A two-dimensional electron and a repulsive charge in a magnetic field and a parabolic dot, with a flux line: moment bounds

In effective atomic units H = ½(p + A)² + 2r² + 1/r in the continuum plane, with A_φ = 1.5r + 0.5/r and no spin. Enclose E, the lowest level that goes as e^(imφ) with m = −3 and vanishes at the origin.

Bounds are rounded outwards (lower ones down, upper ones up). Gaps and percentages come from the printed numbers.

The radial potential is 3.125/r² + 1/r − 3.75 + 3.125r². Without the charge, the lowest radial function is g = r^(5/2) exp(−1.25r²), at 5. Write E = 5 − b. Then b < 0, and g as a trial gives b ≥ −0.952 > −2.5.

The true radial function ψ is positive, so μⱼ = ∫rʲgψ dr are moments of a positive measure. Testing the equation against rʲg gives (b + 2.5j)μⱼ₊₁ = −μⱼ + ½j(j + 5)μⱼ₋₁. From μ₀ = 1,
  μ₁ = −1/b
  μ₂ = (−μ₁ + 3μ₀)/(b + 2.5) = (2 + 6b)/[b(5 + 2b)]
  μ₃ = (−μ₂ + 7μ₁)/(b + 5) = (−37 − 20b)/[b(5 + 2b)(5 + b)]
  μ₄ = (−μ₃ + 12μ₂)/(b + 7.5) = (314 + 808b + 144b²)/[b(5 + 2b)(5 + b)(15 + 2b)]
  μ₅ = (−μ₄ + 18μ₃)/(b + 10) = (−10304 − 7540b − 864b²)/[b(5 + 2b)(5 + b)(15 + 2b)(10 + b)]
  μ₆ = (−μ₅ + 25μ₄)/(b + 12.5) = (177608 + 434780b + 114128b² + 7200b³)/[b(5 + 2b)(5 + b)(15 + 2b)(10 + b)(25 + 2b)]

So every Hankel determinant of the moments is positive. Each is cleared of positive factors here, and solved within the interval left so far.
  μ₀μ₂ − μ₁²: −5 + 6b² > 0, so b ≤ −0.91287.
  μ₁μ₃ − μ₂²: 165 + 50b − 164b² − 36b³ > 0, so b ≥ −0.95135.
  3×3, from μ₀ to μ₄: −13250 + 18625b + 53100b² − 7200b³ − 40320b⁴ − 14024b⁵ − 1296b⁶ > 0, so b ≤ −0.93611.
  3×3, from μ₁ to μ₅: 23747750 + 31930875b − 6716000b² − 28386900b³ − 19301040b⁴ − 5633392b⁵ − 733088b⁶ − 34560b⁷ > 0, so b ≥ −0.93711.
  4×4, from μ₀ to μ₆: 322385562500 + 877468562500b + 98080140625b² − 1593765325000b³ − 1378213155000b⁴ + 221178842000b⁵ + 828411110000b⁶ + 488943243200b⁷ + 146364343200b⁸ + 25395505920b⁹ + 2575162752b¹⁰ + 141328896b¹¹ + 3234816b¹² > 0, so b ≤ −0.93669.

To illustrate, take b a little off the final result. At b = −0.95, μ₁ to μ₅ are 1.05263, 1.25637, 1.50915, 2.07134 and 2.77275, and the matrix from μ₁ has pivots 1.05, 0.00961 and −7.0. At b = −0.93, μ₁ to μ₄ are 1.07527, 1.22594, 1.54814 and 2.00353, and the matrix from μ₀ has pivots 1.00, 0.0697 and −0.26. So both are excluded.

Exact root isolation continues this, with abs(b) taken at the last upper bound:
last moment | degree in b | b ≥ | b ≤ | gap/abs(b) | seconds
μ₂ | 2 | −0.952 | −0.912 | 0.043 | <0.001
μ₃ | 3 | −0.952 | −0.912 | 0.043 | <0.001
μ₄ | 6 | −0.952 | −0.936 | 0.017 | 0.002
μ₅ | 7 | −0.93711 | −0.93611 | 0.0011 | 0.003
μ₆ | 12 | −0.93711 | −0.93669 | 4.5e-4 | 0.006
μ₇ | 14 | −0.936733 | −0.936695 | 4.1e-5 | 0.007
μ₈ | 20 | −0.936733 | −0.936717 | 1.7e-5 | 0.02
μ₉ | 22 | −0.9367192 | −0.9367174 | 1.9e-6 | 0.02
μ₁₀ | 30 | −0.93671913 | −0.93671845 | 7.3e-7 | 0.04
So 5.93671845 ≤ E ≤ 5.93671913. First-order theory gives b ≈ −√2.5·Γ(3)/Γ(7/2) ≈ −0.9515, which overstates the repulsion by 1.6%.